3-state Potts model on the bcc lattice, with J₁, J₂ and J₄

The infinite bcc lattice consists of the integer points (x, y, z) with all three coordinates even or all odd, with metric R² = x² + y² + z². Each site has one of 3 colours s, and H = Σ J δ(sᵢ, sⱼ), counting each pair once, with couplings labelled by symmetry class.

class | R² | example | pairs per site
1 | 3 | (0,0,0) to (1,1,1) | 4
2 | 4 | (0,0,0) to (2,0,0) | 3
4 | 11 | (0,0,0) to (3,1,1) | 12

Bound the ground-state energy per site, E₀, for (J₁, J₂, J₄) = (3, 3, −1), (12, 11, 1), (4, 3, 1), (−3, 2, 1), (−5, 3, 1) and (−10, 7, 1).

With spatial averages P = ⟨δ(sᵢ, sⱼ)⟩, the energy per site is E = 4J₁P₁ + 3J₂P₂ + 12J₄P₄. An inequality that holds in every state of a small cluster can be averaged over all the cluster's symmetry images. That makes it a linear constraint on these moments in any configuration, periodic or not. Below, a, b, c, … are the values on a cluster's sites, in order, and brackets give the classes of their pairs. Each step adds a constraint that the last optimum violates, and minimizes E again. The steps were picked from a wider search, with the final certificate known.

For (3, 3, −1), E = 12P₁ + 9P₂ − 12P₄. Term by term, E ≥ −12 at the moments (P₁, P₂, P₄) = (0, 0, 1).
On the triangle a (0,0,0), b (0,2,0), c (3,1,1) [ab in class 2; ac, bc in 4], weights 1, 1, −1 give ⟨Σ N²⟩ = 3 + 2P₂ − 4P₄ ≥ 1, or L₁ = 1 + P₂ − 2P₄ ≥ 0. Here N is the total weight of the sites of one colour, and 3 integers with a given sum have the least Σ N² when as equal as possible. It was −1 at the last optimum; now linear programming gives E ≥ −6 at (0, 0, 1/2).
On the tetrahedron a (0,0,0), b (2,0,0), c (1,−1,1), d (1,1,1) [ac, ad, bc, bd in 1; ab, cd in 2], unit weights give ⟨Σ N²⟩ = 4 + 8P₁ + 4P₂ ≥ 4+1+1, or L₂ = −1 + 4P₁ + 2P₂ ≥ 0. It was −1; now E ≥ −9/2 at (0, 1/2, 3/4).
On the tetrahedron a (0,0,0), b (0,2,0), c (1,1,1), d (3,1,1) [ac, bc in 1; ab, cd in 2; ad, bd in 4], weights 1, 1, 1, −1 give ⟨Σ N²⟩ = 4 + 4P₁ − 4P₄ ≥ 1+1, or L₃ = 1 + 2P₁ − 2P₄ ≥ 0. It was −1/2; now E ≥ −15/4 at (1/8, 1/4, 5/8).
On a (1,1,−1), b (0,0,0), c (2,0,0), d (0,2,0), e (1,1,1), f (3,1,1) [ab, ac, ad, be, ce, cf, de in 1; ae, bc, bd, ef in 2; af, cd in a further class 3, with R² = 8; bf, df in 4], weights 1, 1, 1, 1, 1, −1 give ⟨Σ N²⟩ = 6 + 10P₁ + 4P₂ − 4P₄ ≥ 4+1+1, or L₄ = 5P₁ + 2P₂ − 2P₄ ≥ 0. It was −1/8; now E ≥ −7/2 at (1/6, 1/6, 7/12).
On a (−1,1,−1), b (0,0,0), c (2,0,0), d (0,2,0), e (2,2,0), f (−1,1,1), g (1,1,1) [ab, ad, bf, bg, cg, df, dg, eg in 1; af, bc, bd, ce, de, fg in 2; ag, be, cd in 3; ac, ae, cf, ef in 4], weights 2, 1, −1, 1, −1, 2, 1 give ⟨Σ N²⟩ = 13 + 16P₁ + 12P₂ − 16P₄ ≥ 4+4+1, or L₅ = 1 + 4P₁ + 3P₂ − 4P₄ ≥ 0. It was −1/6; now E ≥ −3 at (1/9, 1/3, 11/18).
The certificate is E + 3 = 3L₅, in which no term is negative. From above, a search of periodic cells suggests colour 1 where x + y + z ≡ 0 mod 3; colour 2 for 1; otherwise colour 3 (3-site cell). Per cell 3 of 12, 0 of 9 and 18 of 36 pairs are alike, and the moments are (1/4, 0, 1/2), so E₀ = −3.
Relative to the ordering energy (a uniformly random configuration’s energy minus this one’s), 3 + 3 = 6, the gap went 150%, 50%, 25%, 13%, 8.3%, 0, and dropping one constraint reopens it to 8.3% (L₅). The simpler choice of colour 1 where x ≡ 0 mod 2; otherwise colour 2 (2-site cell) has moments (0, 1, 0), so the certificate's nonzero term is L₅ = 4, and it lies 3·4 = 12 above the lower bound.

For (12, 11, 1), E = 48P₁ + 33P₂ + 12P₄. With L₁ to L₅, E ≥ 12 at (1/4, 0, 0).
On the tetrahedron a (3,1,−1), b (0,0,0), c (0,2,0), d (3,1,1) [ad, bc in 2; ab, ac, bd, cd in 4], unit weights give ⟨Σ N²⟩ = 4 + 4P₂ + 8P₄ ≥ 4+1+1, or L₆ = −1 + 2P₂ + 4P₄ ≥ 0. It was −1; now E ≥ 15 at (1/4, 0, 1/4).
The certificate is E − 15 = 12L₂ + 3L₆ + 3P₂. Take colour 1 where x + y + z ≡ 0 mod 4; colour 2 for 3; otherwise colour 3 (4-site cell). Per cell 4 of 16, 0 of 12 and 12 of 48 pairs are alike, which matches the optimum, so E₀ = 15.
Relative to the ordering energy, 31 − 15 = 16, the gap went 19%, 0, and dropping one constraint reopens it to 47% (L₂) or 19% (L₆). For general couplings the multipliers are J₁ on L₂, 3J₄ on L₆ and 3J₂ − 2J₁ − 6J₄ on P₂. Varying J₄ alone, the proof holds for 0 ≤ J₄ ≤ 3/2. Below 0 the structure is beaten by colour 1 where x + y + z ≡ 0 mod 3; colour 2 for 1; otherwise colour 3 (3-site cell), with moments (1/4, 0, 1/2). Above 3/2 it is beaten by colour 1 where x + y + z ≡ 0 mod 4; colour 2 for 2; otherwise colour 3 (4-site cell), with moments (0, 1/2, 0).

For (4, 3, 1), E = 16P₁ + 9P₂ + 12P₄. With L₁ to L₆, E ≥ 9/2 at (0, 1/2, 0).
The certificate is E − 9/2 = 4L₂ + (1/2)L₆ + 10P₄. Take colour 1 where x + y + z ≡ 0 mod 4; colour 2 for 2; otherwise colour 3 (4-site cell). Per cell 0 of 16, 6 of 12 and 0 of 48 pairs are alike, which matches the optimum, so E₀ = 9/2.
Relative to the ordering energy, 37/3 − 9/2 = 47/6, dropping one constraint reopens the gap to 13% (L₂) or 6.4% (L₆). As P₁ = (1/4)L₂ − (1/4)L₆ + P₄, and P₁ ≥ 0 always, any configuration within ε of E₀ has 0 ≤ P₁ ≤ (1/10)ε.

For (−3, 2, 1), E = −12P₁ + 6P₂ + 12P₄. With L₁ to L₆, E ≥ −9 at (1, 0, 1/4).
On (0,0,0), (2,0,0), (1,1,1) [ac, bc in 1; ab in 2], weights 1, 1, −1 give ⟨Σ N²⟩ = 3 − 4P₁ + 2P₂ ≥ 1, or L₇ = 1 − 2P₁ + P₂ ≥ 0. It was −1; now E ≥ −6 at (1, 1, 0).
On the sites of L₃, weights 1, 1, −1, 1 give ⟨Σ N²⟩ = 4 − 4P₁ + 4P₄ ≥ 1+1, or L₈ = 1 − 2P₁ + 2P₄ ≥ 0. It was −1; now E ≥ −9/2 at (5/8, 1/4, 1/8).
On the sites of L₄, weights −1, 1, 1, 1, −1, 1 give ⟨Σ N²⟩ = 6 − 10P₁ + 4P₂ + 4P₄ ≥ 1+1, or L₉ = 2 − 5P₁ + 2P₂ + 2P₄ ≥ 0. It was −3/8; now E ≥ −27/7 at (4/7, 5/14, 1/14).
On a (0,0,0), b (2,0,0), c (0,2,0), d (2,2,0), e (1,1,1), f (1,1,3) [ae, be, ce, de in 1; ab, ac, bd, cd, ef in 2; ad, bc in 3; af, bf, cf, df in 4], weights 1, 1, 1, 1, −1, 1 give ⟨Σ N²⟩ = 6 − 8P₁ + 6P₂ + 8P₄ + 4P₃ ≥ 4+1+1, or −4P₁ + 3P₂ + 4P₄ + 2P₃ ≥ 0. On a (1,1,−1), b (−2,0,0), c (0,0,0), d (−2,2,0), e (0,2,0), f (1,1,1) [ac, ae, cf, ef in 1; af, bc, bd, ce, de in 2; be, cd in 3; ab, ad, bf, df in 4], weights 1, 1, −1, 1, −1, 1 give ⟨Σ N²⟩ = 6 − 8P₁ + 2P₂ + 8P₄ − 4P₃ ≥ 1+1, or 2 − 4P₁ + P₂ + 4P₄ − 2P₃ ≥ 0. Adding these two cancels P₃ and leaves 2 − 8P₁ + 4P₂ + 8P₄ ≥ 0, or L₁₀ = 1 − 4P₁ + 2P₂ + 4P₄ ≥ 0. It was −2/7; now E ≥ −3 at (2/3, 1/2, 1/6).
The certificate is E + 3 = 3L₁₀. Take colour 1 where x + y + z ≡ 0, 1, 2, 8, 9 mod 15; colour 2 for 3, 4, 10, 11, 12; otherwise colour 3 (15-site cell). Per cell 27 of 60, 9 of 45 and 27 of 180 pairs are alike, and the moments are (9/20, 1/5, 3/20), so −3 ≤ E₀ ≤ −12/5. The gap, 3·(1/5) = 3/5, comes from L₁₀ = 1/5. The search did not close it.
Relative to the ordering energy, 2 + 12/5 = 22/5, the gap went 150%, 82%, 48%, 33%, 14%, and dropping one constraint widens it to 33% (L₁₀). The simpler choice of colour 1 where x + y − z ≡ 0, 1 mod 8; colour 2 for 2, 3, 4; otherwise colour 3 (8-site cell) has moments (15/32, 1/4, 5/32), so the certificate's nonzero term is L₁₀ = 1/4, and it lies 3·(1/4) = 3/4 above the lower bound.

For (−5, 3, 1), E = −20P₁ + 9P₂ + 12P₄. With L₁ to L₁₀, E ≥ −7 at (1/2, 0, 1/4).
On a (1,−1,−1), b (1,1,−1), c (−2,0,0), d (0,0,0), e (2,0,0), f (0,2,0), g (2,2,0), k (1,−1,1), l (1,1,1), with [ab] for δ(a, b), add these lines, whose means follow the arrows:
  −2([ae] + [be] + [bf] + [bg] + [ek] + [el] + [fl] + [gl]) − 3([ad] + [dk]) − 4([bd] + [dl]) → −30P₁
  4([bl] + [de]) + 3[ak] + 2[fg] − 3[cd] → 10P₂
  2([af] + [ag] + [bc] + [cl] + [fk] + [gk]) + [ac] + [ck] → 14P₄
Over 3⁹ states the least sum is −11, so L₁₁ = 11 − 30P₁ + 10P₂ + 14P₄ ≥ 0. It was −1/2; now E ≥ −20/3 at (29/60, 0, 1/4).
On a (1,−1,−1), b (1,1,−1), c (0,0,0), d (2,0,0), e (0,2,0), f (2,2,0), g (1,−1,1), k (1,1,1), l (0,0,2), m (2,0,2), add:
  −2([be] + [bf] + [ek] + [fk] + [gl] + [gm] + [kl] + [km]) − 4([ac] + [ad] + [bc] + [bd] + [cg] + [dg]) − 5([ck] + [dk]) → −50P₁
  7[cd] + 4([bk] + [gk]) + 2([ab] + [ag] + [ef] + [lm]) → 23P₂
  2([ae] + [af] + [al] + [am] + [bl] + [bm] + [eg] + [fg]) → 16P₄
Over 3¹⁰ states the least sum is −17, so L₁₂ = 17 − 50P₁ + 23P₂ + 16P₄ ≥ 0. It was −19/6; now E ≥ −287/46 at (49/92, 47/138, 31/276).
The certificate is E + 287/46 = (85/46)L₁₀ + (3/23)L₁₁ + (4/23)L₁₂. Take colour 1 at (1,1,−3), (0,0,−2), (0,−2,0), (−2,0,0), (0,0,0), (1,−3,1), (−3,1,1), (1,1,1), (0,0,6); colour 2 at (−2,2,0), (0,4,0), (3,1,1), (−1,3,1), (1,3,1), (0,2,2), (0,4,2), (1,1,3), (0,0,4); otherwise colour 3, with periods (2,2,−4), (2,−4,2), (3,3,3) (27-site cell). Per cell 54 of 108, 18 of 81 and 63 of 324 pairs are alike, and the moments are (1/2, 2/9, 7/36), so −287/46 ≤ E₀ ≤ −17/3. The gap, (85/46)·(2/9) + (3/23)·(17/18) + (4/23)·(2/9) = 79/138, comes from L₁₀ = 2/9, L₁₁ = 17/18 and L₁₂ = 2/9. The search did not close it.
Relative to the ordering energy, 1/3 + 17/3 = 6, the gap went 22%, 17%, 9.5%, and dropping one constraint widens it to 11% (L₁₀), 11% (L₁₁) or 17% (L₁₂). The simpler choice of colour 1 at (0,0,0), (1,5,1), (−2,0,2), (1,3,3); colour 2 at (−2,0,0), (−1,1,1), (0,0,2), (0,2,2), (−1,1,3), (1,1,3); otherwise colour 3, with periods (2,−2,0), (2,2,4), (2,2,−4) (16-site cell) has moments (1/2, 1/4, 3/16), so the certificate's nonzero terms are L₁₀ = 1/4, L₁₁ = 9/8 and L₁₂ = 3/4, and it lies (85/46)·(1/4) + (3/23)·(9/8) + (4/23)·(3/4) = 17/23 above the lower bound.

For (−10, 7, 1), E = −40P₁ + 21P₂ + 12P₄. With L₁ to L₁₂, E ≥ −14 at (1/2, 0, 1/2).
The certificate is E + 14 = (2/5)L₁ + (4/5)L₁₂ + (11/5)P₂. Take colour 1 where x + y + z ≡ 0, 1 mod 4; otherwise colour 2 (4-site cell). Per cell 8 of 16, 0 of 12 and 24 of 48 pairs are alike, which matches the optimum, so E₀ = −14.
Relative to the ordering energy, −7/3 + 14 = 35/3, dropping one constraint reopens the gap to 22% (L₁₂). Dropping just L₁ costs nothing. As P₁ = 1/2 − (4/25)L₁ − (1/50)L₁₂ + (31/50)P₂, any configuration within ε of E₀ has 1/2 − (2/5)ε ≤ P₁ ≤ 1/2 + (31/110)ε.

The searches whose results were kept took 4 s.